The Neumann gap of a polyomino of 21 squares

· · · · · · A B ·
· C · · D E F G H
I J K L M N O · P
Q · R S T U · · ·

With ∂ψ/∂n = 0 on the boundary of these 21 unit squares, the continuum −∇² has λ₁ = 0. Bound λ₂. How good are the upper bounds from its area and moments?

Bounds are rounded outwards (lower ones down, upper ones up). Widths and ratios come from the printed bounds.

Let m be the mean of ψ on a square. Over adjacent pairs, Σ(m − m′)² ≤ ∫|∇ψ|², and the variance within the squares is at most ∫|∇ψ|²/π². Adding the variances between and within them gives 1/λ₂ ≤ 1/a + 1/π², where a is the gap of the squares' graph Laplacian.

Dropping BG, DM, FO, KR, LS and MT leaves a tree. Join every pair of squares by its path. By Cauchy–Schwarz, 21/a is at most the largest total length of the paths through one link.

link | smaller side | sizes | each side's summed distances to it | total length
MN | CIJKLMQ | 7, 14 | 19, 35 | 7×14 + 14×19 + 7×35 = 609
EN | ABDEFGHP | 8, 13 | 16, 37 | 8×13 + 13×16 + 8×37 = 608
LM | CIJKLQ | 6, 15 | 13, 49 | 6×15 + 15×13 + 6×49 = 579
EF | ABFGHP | 6, 15 | 9, 51 | 6×15 + 15×9 + 6×51 = 531
KL | CIJKQ | 5, 16 | 8, 64 | 5×16 + 16×8 + 5×64 = 528
JK | CIJQ | 4, 17 | 4, 80 | 4×17 + 17×4 + 4×80 = 456
NU | RSTU | 4, 17 | 6, 51 | 4×17 + 17×6 + 4×51 = 374
FG | GHP | 3, 18 | 3, 69 | 3×18 + 18×3 + 3×69 = 315
TU | RST | 3, 18 | 3, 68 | 3×18 + 18×3 + 3×68 = 312
IJ | IQ | 2, 19 | 1, 98 | 2×19 + 19×1 + 2×98 = 253
GH | HP | 2, 19 | 1, 87 | 2×19 + 19×1 + 2×87 = 231
ST | RS | 2, 19 | 1, 86 | 2×19 + 19×1 + 2×86 = 229
AF | AB | 2, 19 | 1, 72 | 2×19 + 19×1 + 2×72 = 201
IQ | Q | 1, 20 | 0, 117 | 20 + 117 = 137
HP | P | 1, 20 | 0, 106 | 20 + 106 = 126
RS | R | 1, 20 | 0, 105 | 20 + 105 = 125
CJ | C | 1, 20 | 0, 100 | 20 + 100 = 120
AB | B | 1, 20 | 0, 91 | 20 + 91 = 111
DE | D | 1, 20 | 0, 65 | 20 + 65 = 85
NO | O | 1, 20 | 0, 60 | 20 + 60 = 80

So a ≥ 1/29 and λ₂ ≥ 0.0343. The full Laplacian has the diagonal (2, 2, 1, 2, 3, 4, 3, 2, 2, 3, 3, 3, 4, 4, 2, 1, 1, 2, 3, 3, 2). With 0.0841 taken off it, the pivots are 1.92, 1.39, 0.916, 1.92, 2.39, 2.78, 1.52, 1.26, 1.92, 1.30, 2.15, 2.45, 2.84, 2.82, 0.696, −0.037, 0.097, 0.870, 0.428, 1.49, 0.137. Only P's is negative, so a > 0.0841 and λ₂ ≥ 0.0833. From above, try a bilinear ψ with these corner values:

  ·   ·   ·   ·   ·   · −14 −15 −15   ·
  ·  19  20   ·  −3  −5 −11 −14 −16 −18
 23  20  17   9   1  −4  −8 −12 −18 −19
 23  22  14   9   3  −2  −6  −9 −19 −19
 24  24  10   8   4  −1  −3   ·   ·   ·

Summed from A to U, ∫|∇ψ|² = (52 + 10 + 28 + 120 + 178 + 112 + 112 + 28 + 34 + 208 + 276 + 304 + 174 + 120 + 112 + 4 + 16 + 120 + 154 + 156 + 82)/6 = 400, ∫ψ² = (6586 + 8104 + 13006 + 330 + 1852 + 4612 + 8152 + 11356 + 17440 + 12088 + 5538 + 1240 + 96 + 960 + 2812 + 12658 + 19468 + 3840 + 1372 + 114 + 364)/36 = 10999/3 and ∫ψ = −3/4. Without its mean, ψ gives λ₂ ≤ 0.110. On triangles of diameter h, Crouzeix–Raviart elements with Liu's correction, and conforming linear ones, give these lower and upper bounds:

h | edges | lower | upper | width/upper | time
1 | 142 | 0.090 | 0.110 | 18% | 8 ms
1/2 | 536 | 0.0955 | 0.1035 | 7.7% | 20 ms
1/4 | 2080 | 0.0978 | 0.1010 | 3.2% | 30 ms
1/8 | 8192 | 0.0987 | 0.1000 | 1.3% | 0.3 s (also bounding λ₃ to λ₆)

From the picture's lower left corner, the centroid is (65/14, 73/42), the variances of x and y are 1179/196 and 1643/1764, and their covariance is 52/49. So 4x + y, less its mean, gives λ₂ ≤ 0.161, which is 1.6 times the table's 0.1000. The disc of equal area (Szegő–Weinberger) gives 1.8412²π/21 ≤ 0.508, or 5.1 times.